Lowest level of a polyomino of 13 squares with repulsive and attractive walls

· A B C
D E F G
H I J ·
K L M ·

In the union of these 13 unit squares, a particle has the energy ∫|∇ψ|² + ∮αψ², so that ∂ψ/∂n + αψ = 0 on the boundary. Here α = −1.5 along the left of A; and α = 2 on every other wall. Bound the lowest eigenvalue λ, in the continuum, and decide its sign. Also bound s = ∫ψ² over the wall with α = −1.5, for the normalized ground state.

Bounds are rounded outwards (lower ones down, upper ones up). Gaps and the bounds on s come from the printed numbers.

A constant ψ gives λ ≤ (2×15 − 1.5×1)/13 = 57/26. Along a straight run of squares, the energy per unit probability is at least the lowest level of an interval with the same length and end coefficients.

direction | runs | length | α at the ends | level ≥
along x | ABC | 3 | −1.5, 2 | −2.250
along x | DEFG | 4 | 2, 2 | 0.399
along x | HIJ, KLM | 3 | 2, 2 | 0.631
along y | AEIL, BFJM | 4 | 2, 2 | 0.399
along y | CG | 2 | 2, 2 | 1.159
along y | DHK | 3 | 2, 2 | 0.631

No square's two runs are cheaper than A's, so slicing gives λ ≥ −1.851.

From above, try a piecewise bilinear ψ with these corner values:

 · 20  6  5  2
 2 19 18 11  4
 7 17 18  8  1
 5 12 12  5  ·
 2  4  4  2  ·

Summed over A to M, ∫|∇ψ|² = (688 + 618 + 262 + 1156 + 10 + 456 + 348 + 516 + 184 + 564 + 328 + 384 + 328)/6 = 2921/3 and ∫ψ² = (9232 + 3900 + 1216 + 5122 + 11668 + 7032 + 1470 + 4038 + 7924 + 4440 + 1348 + 2496 + 1348)/36 = 30617/18. The integral of ψ² is 1141/3 where α = −1.5 and 566 where α = 2. So λ ≤ 27633/30617 ≤ 0.9026.

Hersch's method gives each shared edge its own number p, and adds p∫ψ² over that edge to the energy on one side and −p∫ψ² on the other, which changes nothing in total. Each square then separates into intervals with these Robin coefficients at their ends (α at walls), and λ is at least the lowest square's level. The table gives each interval's two coefficients and its ground state, with rounded constants and coordinates measured within the square, and adds up the exact levels, each rounded down.

square | x ends: ground state | y ends: ground state | level ≥
A | (−1.5, 1): cosh(1.53(1−x) + 0.78) | (1.2, 2): cos(1.56y − 0.65) | −2.341 + 2.441 = 0.100
B | (−1, 1): exp(−x) | (0, 2): cos(1.08y) | −1.000 + 1.159 = 0.159
C | (−1, 2): sinh(0.871(1−x) + 0.47) | (−0.1, 2): sin(1.01(1−y) + 0.47) | −0.759 + 1.011 = 0.252
D | (2, −1.4): sinh(1.37x + 0.83) | (0.7, 2): cos(1.41y − 0.46) | −1.867 + 2.001 = 0.134
E | (1.4, 0.8): cos(1.34x − 0.81) | (0.6, −1.2): cosh(1.27y + 0.51) | 1.804 − 1.613 = 0.191
F | (−0.8, 1.1): sinh(0.727(1−x) + 0.79) | (0.9, 0): cos(0.827(1−y)) | −0.529 + 0.684 = 0.155
G | (−1.1, 2): sinh(1.01(1−x) + 0.55) | (2, 0.1): sin(1.14y + 0.52) | −1.015 + 1.299 = 0.284
H | (2, −0.3): sin(0.831x + 0.39) | (0.8, −0.7): sinh(0.668y + 1.2) | 0.689 − 0.446 = 0.243
I | (0.3, 0.1): cos(0.615x − 0.45) | (0.9, −0.6): sinh(0.467y + 0.58) | 0.378 − 0.219 = 0.159
J | (−0.1, 2): sin(1.01(1−x) + 0.47) | (0.9, −0.9): exp(0.9y) | 1.011 − 0.810 = 0.201
K | (2, −0.4): sin(0.718x + 0.34) | (2, −0.8): sinh(0.536y + 0.27) | 0.515 − 0.288 = 0.227
L | (0.4, 0.3): cos(0.812x − 0.46) | (2, −0.9): sinh(0.719y + 0.38) | 0.659 − 0.517 = 0.142
M | (−0.3, 2): sin(0.831(1−x) + 0.39) | (2, −0.9): sinh(0.719y + 0.38) | 0.689 − 0.517 = 0.172

Hence λ ≥ 0.100, set by A. Subdividing tightens this. Each row below uses the optimal p on its grid for the lower bound, and Rayleigh–Ritz with piecewise biquadratic functions for the upper one. The best trial state's kinetic energy is 1.79. Graded parts grow as 1:3:5:… from both ends.

parts per side | numbers p | functions | lower | upper | gap/kinetic energy | time
1 | 18 | 69 | 0.135 | 0.492 | 20% | 8 ms
2 equal | 88 | 241 | 0.265 | 0.435 | 9.5% | 30 ms
4 graded | 384 | 897 | 0.358 | 0.405 | 2.6% | 50 ms
8 graded | 1600 | 3457 | 0.386 | 0.399 | 0.73% | 0.2 s
16 graded | 6528 | 13569 | 0.3944 | 0.3976 | 0.18% | 0.9 s

The attraction is too weak to pull λ below zero, which the printed certificate is the first to prove.

If α = −1.5 is changed to β, the old ground state shows that the new level is at most 0.3976 + (β + 1.5)s.

β | lower | upper | hence
−2.25 | −1.593 | −1.581 | s ≤ 2.66
−1.65 | 0.1417 | 0.1488 | s ≤ 1.71
−1.35 | 0.5733 | 0.5775 | s ≥ 1.17
−0.75 | 0.8896 | 0.8907 | s ≥ 0.656

The best biquadratic trial state has s = 1.42.